Two strictly correlated electrons in a dome-shaped cloud with a dome-shaped core

In continuous three-dimensional space, two electrons have a density ρ that is the sum of a part ∝ (1 − r²/4)³ for r < 2, holding 1.5, and a part ∝ (1 − r²/16)^(3/2) for r < 4, holding 0.5. Pairs at distance d repel with w = 1/d. V is the least mean repulsion of any plan, a joint distribution of the two positions with density ρ.

Bounds on the repulsion are rounded outwards (lower ones down, upper ones up). Gaps come from the printed numbers.

The distance is at most r₁ + r₂, with equality on opposite sides of the centre. Its mean is therefore at most ∫rρ ≈ 1.5·(63/64) + 0.5·2.328 ≈ 2.641, and as w is falling and convex, V ≥ w(∫rρ) ≥ 0.378. Placing the second electron at −r₁ gives V ≤ ∫ρ/(4r) ≤ 0.526. Convexity also makes it best to match small radii with large ones, since swapping partners brings two distances closer together whenever one pair has both larger radii. With N(r) the mean number within r, the optimal plan has N(r₁) = t and N(r₂) = 2 − t, for t uniform in (0, 1). The two radii meet at r = 1.13.

To bound its energy, cut t into K equal slices. Since w is convex, a pair's mean repulsion in a slice is at least w at its mean distance (Jensen), and at most the chord of w there, drawn across all distances that the positions' ranges allow (w at the least, if they are unbounded). For K = 5, with the chords from unrounded radii:
t | inner radius | outer radius | mean distance | repulsion ≥ | ≤
0 to 0.2 | 0 to 0.569 | 2.59 to 4.00 | 0.4193 + 3.074 | 0.2862 | 0.3099
0.2 to 0.4 | 0.569 to 0.742 | 1.73 to 2.59 | 0.66009 + 2.1495 | 0.3559 | 0.3684
0.4 to 0.6 | 0.742 to 0.879 | 1.43 to 1.73 | 0.8118 + 1.550 | 0.4234 | 0.4270
0.6 to 0.8 | 0.879 to 1.00 | 1.26 to 1.43 | 0.9416 + 1.339 | 0.4384 | 0.4403
0.8 to 1 | 1.00 to 1.13 | 1.13 to 1.26 | 1.065 + 1.193 | 0.4428 | 0.4444

Averaging over the slices, with the last upper bound standing for V in gap/V:
K | V ≥ | V ≤ | gap/V | time
1 | 0.378 | 0.626 | 64% | <0.01 s
2 | 0.385 | 0.452 | 17% | <0.01 s
5 | 0.38934 | 0.39800 | 2.2% | 0.01 s
20 | 0.38998 | 0.39057 | 0.15% | 0.03 s
100 | 0.3900285 | 0.3900570 | 0.0073% | 0.1 s
500 | 0.39003019 | 0.39003175 | 0.00040% | 0.7 s

The dual certificate is the Kantorovich potential u, with u′(r) = w′(r + f), where f is the partner's radius, and u(∞) = 0. Then u(r₁) + u(r₂) − w(d) is greatest on the plan, where it equals 0.717, so V = ∫ρu − 0.717. Uncertified values:
r | N(r) | f | w(r + f) | u(r) | u(f)
0.2 | 0.010 | 3.665 | 0.259 | 0.705 | 0.272
0.35 | 0.051 | 3.30 | 0.274 | 0.694 | 0.297
0.51 | 0.148 | 2.81 | 0.301 | 0.681 | 0.338
0.66 | 0.297 | 2.1687 | 0.354 | 0.665 | 0.406
0.78 | 0.453 | 1.61 | 0.418 | 0.647 | 0.489
0.88 | 0.602 | 1.423 | 0.434 | 0.628 | 0.523
0.97 | 0.745 | 1.301 | 0.440 | 0.611 | 0.546
1.1 | 0.957 | 1.155 | 0.443 | 0.586 | 0.575
1.2 | 1.112 | 1.058 | 0.443 | 0.566 | 0.594
1.3 | 1.253 | 0.971 | 0.440 | 0.547 | 0.611
1.7 | 1.591 | 0.749 | 0.408 | 0.474 | 0.652
2.8 | 1.850 | 0.512 | 0.302 | 0.339 | 0.681